Magnetization steps of spins 1 on a 9-site fragment of the honeycomb lattice

All 9 sites have spin s = 1. H = Σ J Sᵢ·Sⱼ over 8 bonds:
J = 1 on 1–3, 2–3, 3–4, 4–5, 5–6, 6–8, 7–8, 8–9
Bound the lowest energy E(S) of each total spin. With M the total Sᶻ, which M are provably the ground state's in H − hM?

Bounds on E(S) are rounded outwards (lower ones down, upper ones up), and the largest ε is rounded up. Gaps, steps and percentages come from the printed numbers.

The polarized state has E(9) = 8×1 = 8. A magnon Σ uᵢS⁻ᵢ lowers this by ε if εuᵢ = Σⱼ J sⱼ(uᵢ − uⱼ). Here Σⱼ J sⱼ is 1 on {1,2,7,9}, 3 on {3,8} and 2 on {4,5,6}, which leads to ε(ε − 1)²(ε − 3)(ε² − 5ε + 3)(ε³ − 6ε² + 8ε − 1) = 0. The largest ε is the top root of ε² − 5ε + 3, just under 4.3028. With each spin split into 2s spins 1/2, magnons are bosons whose hard cores and SᶻSᶻ repulsion (J > 0) only raise the energy, so E(9 − k) ≥ 8 − 4.3028k, and ε is the saturation field.

For S = 4, split H − M into solvable pieces, whose minima add up to a lower bound. S(A) sums the spins on the sites A, and a ⊗ b → c gives the sizes of two spins and of their sum. M′ is a piece's own M:
  0.5 S₃·S(1,2) − M′ is least at 1 ⊗ 2 → 1: 0.5×(−3) − 1×1 = −2.5; likewise S₈·S(7,9)
  0.5 S₃·S(1,2,4) is least at 1 ⊗ 3 → 2: 0.5×(−4) = −2; likewise S₈·S(6,7,9)
  0.5 S₄·S(3,5) is least at 1 ⊗ 2 → 1: 0.5×(−3) = −1.5; likewise S₆·S(5,8)
  0.5 S₅·S(4,6) − M′ is least at 1 ⊗ 2 → 1: 0.5×(−3) − 1×1 = −2.5
Bonds in several pieces get their full J: 2×0.5 = 1 on 1–3, 3–4, 4–5 (and bonds equivalent by symmetry). The pieces' fields total 1 on every site. The sum is −2×2.5 − 2×2 − 2×1.5 − 2.5 = −14.5, so at M = S, E(S) ≥ −14.5 + S.

A moment bound minimizes ⟨H⟩ requiring only ⟨O†O⟩ ≥ 0 for spin polynomials O of a given degree (at degree 3, scalars and vectors on connected sites), and that S² acts as S(S+1) in the moments used. From degree 2 it also uses two facts about a sector's lowest state: ⟨[H, Sᵢ·Sⱼ×Sₖ]⟩ = 0, and ⟨[O, [H, O]]⟩ ≥ 0 for O = Σ c Sᵢ·Sⱼ. At S = 4 the sizes are 13 (<0.1 s), 181 (<0.1 s) and 341 (0.1 s) moments. Certified bounds on E(S), with the pieces retuned for each S:
S | multiplets | magnons ≥ | pieces ≥ | degree 1 ≥ | degree 2 ≥ | degree 3 ≥ | trial ≤
8 | 8 | 3.697 | 3.333 | −4.960 | 3.455 | 3.694 | 3.698
7 | 36 | −0.606 | −1.334 | −8.488 | −0.552 | −0.432 | −0.417
6 | 111 | −4.909 | −5.167 | −11.456 | −4.022 | −3.802 | −3.742
5 | 258 | −9.212 | −8.500 | −13.847 | −6.942 | −6.783 | −6.747
4 | 468 | −13.514 | −10.500 | −15.663 | −9.217 | −9.099 | −9.063
3 | 672 | −17.817 | −11.000 | −15.713 | −10.715 | −10.679 | −10.670
2 | 750 | −22.120 | −11.000 | −15.313 | −10.544 | −10.488 | −10.452
1 | 603 | −26.423 | −11.000 | −14.868 | −10.347 | −10.278 | −10.225
0 | 232 | −30.726 | −11.000 | −14.185 | −10.106 | −10.042 | −10.022

Relative to the spectrum's width, about 8 + 10.67 = 18.67, the worst gaps to the trial energies are 111% for magnons (at S = 0), 9.4% for pieces (at S = 5), 46% for degree 1 (at S = 8), 1.5% for degree 2 (at S = 6) and 0.32% for degree 3 (at S = 6).

M = S is lowest wherever its trial energy − hS is below the lower bound − hS′ of every other spin S′. That proves these steps below saturation:
  M = 3 between h = 0 and −9.099 + 10.67 = 1.571
  M = 4 between h = −9.063 + 10.679 = 1.616 and −6.783 + 9.063 = 2.28
  M = 5 between h = −6.747 + 9.099 = 2.352 and −3.802 + 6.747 = 2.945
  M = 6 between h = −3.742 + 6.783 = 3.041 and −0.432 + 3.742 = 3.31
  M = 7 between h = −0.417 + 3.802 = 3.385 and 3.697 + 0.417 = 4.114
  M = 8 between h = 3.698 + 0.432 = 4.13 and 8 − 3.698 = 4.302
The widest of these, at 1/3 of the full M, spans 37% of the saturation field. With the upper and lower bounds swapped, the same test shows that S = 0, 1 and 2 are never lowest at any h ≥ 0. The graph is bipartite, so Lieb–Mattis gives S = 3 at h = 0 without any numerics.